Cluster expansion of a lattice gas on the Shastry–Sutherland lattice: how to share the energy among clusters

The infinite Shastry–Sutherland lattice has sites (1,−2), (−2,−1), (2,1), (−1,2), repeated with periods (6,0) and (0,6), with metric R² = x² + y². Each site has an occupation n = 0 or 1, and H = Σ V nᵢnⱼ + Σ W nᵢnⱼnₖ + Σ Y nᵢnⱼnₖnₗ − Σ μ nᵢ, counting each pair once, with couplings labelled by symmetry class. W₁ acts on every image of the triangle (2,1), (−1,2), (1,4) (1 per site). W₂ acts on every image of the right triangle (1,−2), (2,1), (−1,2) (2 per site). W₃ acts on every image of the triangle (4,−1), (2,1), (−1,2) (2 per site). Y acts on every image of the square (1,−2), (−2,−1), (2,1), (−1,2) (1/2 per site).

class | R² | example | pairs per site
1 | 8 | (4,−1) to (2,1) | 1/2
2 | 10 | (2,1) to (−1,2) | 2
3 | 20 | (−2,−1) to (2,1) | 1

Bound the ground-state energy per site, E₀, for (V₁, V₂, V₃, W₁, W₂, W₃, Y, μ) = (20, 13, −3, 6, 1, −1, 3, 20), (5, 1, −3, 2, 1, 1, −1, 2) and (20, 20, 11, −9, 7, −5, 5, 57).

With spatial averages θ = ⟨n⟩, P = ⟨nᵢnⱼ⟩, T = ⟨nᵢnⱼnₖ⟩ and U = ⟨nᵢnⱼnₖnₗ⟩, the energy per site is E = (1/2)V₁P₁ + 2V₂P₂ + V₃P₃ + W₁T₁ + 2W₂T₂ + 2W₃T₃ + (1/2)YU − μθ. If a cluster's energy ε averages to E over its symmetry images, then E₀ ≥ min ε. Equal shares divide each coefficient by the number of such terms in the cluster. Optimized shares, from a linear program, move weight between terms that are congruent under the lattice's symmetries. Consistent marginals also allow differences of congruent products that are not in H, which average to zero too. Every bound is checked exactly on all states. The clusters need not be nested, and a site's letter also stands for its value.

sites | cluster | terms in θ, P₁, P₂, P₃, T₁, T₂, T₃, U | states up to symmetry
8 | a (−1,−4), b (1,−2), c (−2,−1), d (4,−1), e (−4,1), f (2,1), g (−1,2), k (1,4) | 8, 4, 8, 2, 4, 4, 8, 1 | 70
9 | a (1,−2), b (−2,−1), c (4,−1), d (2,1), e (−1,2), f (5,2), g (1,4), k (−2,5), l (4,5) | 9, 2, 12, 4, 4, 8, 4, 2 | 288
12 | a (2,−5), b (5,−4), c (1,−2), d (7,−2), e (−2,−1), f (4,−1), g (2,1), k (8,1), l (−1,2), m (5,2), o (1,4), p (4,5) | 12, 3, 16, 8, 4, 16, 8, 4 | 1104

For (20, 13, −3, 6, 1, −1, 3, 20), take particles only where y ≡ 1, 5 mod 9 (12-site cell). Its moments (θ, P₁, P₂, P₃, T₁, T₂, T₃, U) are (1/3, 0, 0, 1/6, 0, 0, 0, 0), so E₀ ≤ −43/6. The table gives a lowest state of each cluster under equal shares, and its lower bounds. Gaps, in brackets, are relative to the ordering energy (a uniformly random configuration’s energy minus this one’s), −29/32 + 43/6 = 601/96. An entry “same” repeats the bound to its left.

sites | lowest state | equal | optimized | marginals
8 | 10011001 | −10 (45%) | −23/3 (8.0%) | −43/6
9 | 010100011 | −187/18 (51%) | −43/6 | same
12 | 100011010011 | −73/8 (31%) | −43/6 | same

So E₀ = −43/6. On 8 sites equal shares pick 10011001, which, averaged over the cluster's symmetries, gives ⟨b⟩ = 0 but ⟨a⟩ = 1, although these are congruent. On 8 sites optimized shares still allow 00100100 (2/3) and 10011001 (1/3), which give ⟨af⟩ = 0 but ⟨ad⟩ = 1/3.

For (5, 1, −3, 2, 1, 1, −1, 2), take particles only where 3x + y ≡ 1, 11 mod 12 (8-site cell). Its moments are (1/2, 0, 1/4, 1/2, 0, 1/4, 0, 1/4), so E₀ ≤ −13/8. Gaps, in brackets, are relative to the ordering energy, 3/32 + 13/8 = 55/32.

sites | lowest state | equal | optimized | marginals
8 | 00100100 | −2 (22%) | −5/3 (2.4%) | −13/8
9 | 010100011 | −43/18 (44%) | −13/8 | same
12 | 011010111001 | −43/24 (9.7%) | −13/8 | same

So E₀ = −13/8.

For (20, 20, 11, −9, 7, −5, 5, 57), take particles only where x − y ≡ 0, 1, 2, 7, 8 mod 9 (12-site cell). Its moments are (1/2, 1/3, 1/6, 1/6, 1/6, 0, 1/6, 0), so E₀ ≤ −119/6. Gaps, in brackets, are relative to the ordering energy, −439/32 + 119/6 = 587/96.

sites | lowest state | equal | optimized | marginals
8 | 10011011 | −235/8 (156%) | −239/12 (1.4%) | −119/6
9 | 011010111 | −323/12 (116%) | −239/12 (1.4%) | −119/6
12 | 110110011011 | −79/3 (106%) | −239/12 (1.4%) | −119/6

So E₀ = −119/6.

The linear programs for the two largest clusters took 0.1 s on 9 sites and 0.4 s on 12 sites.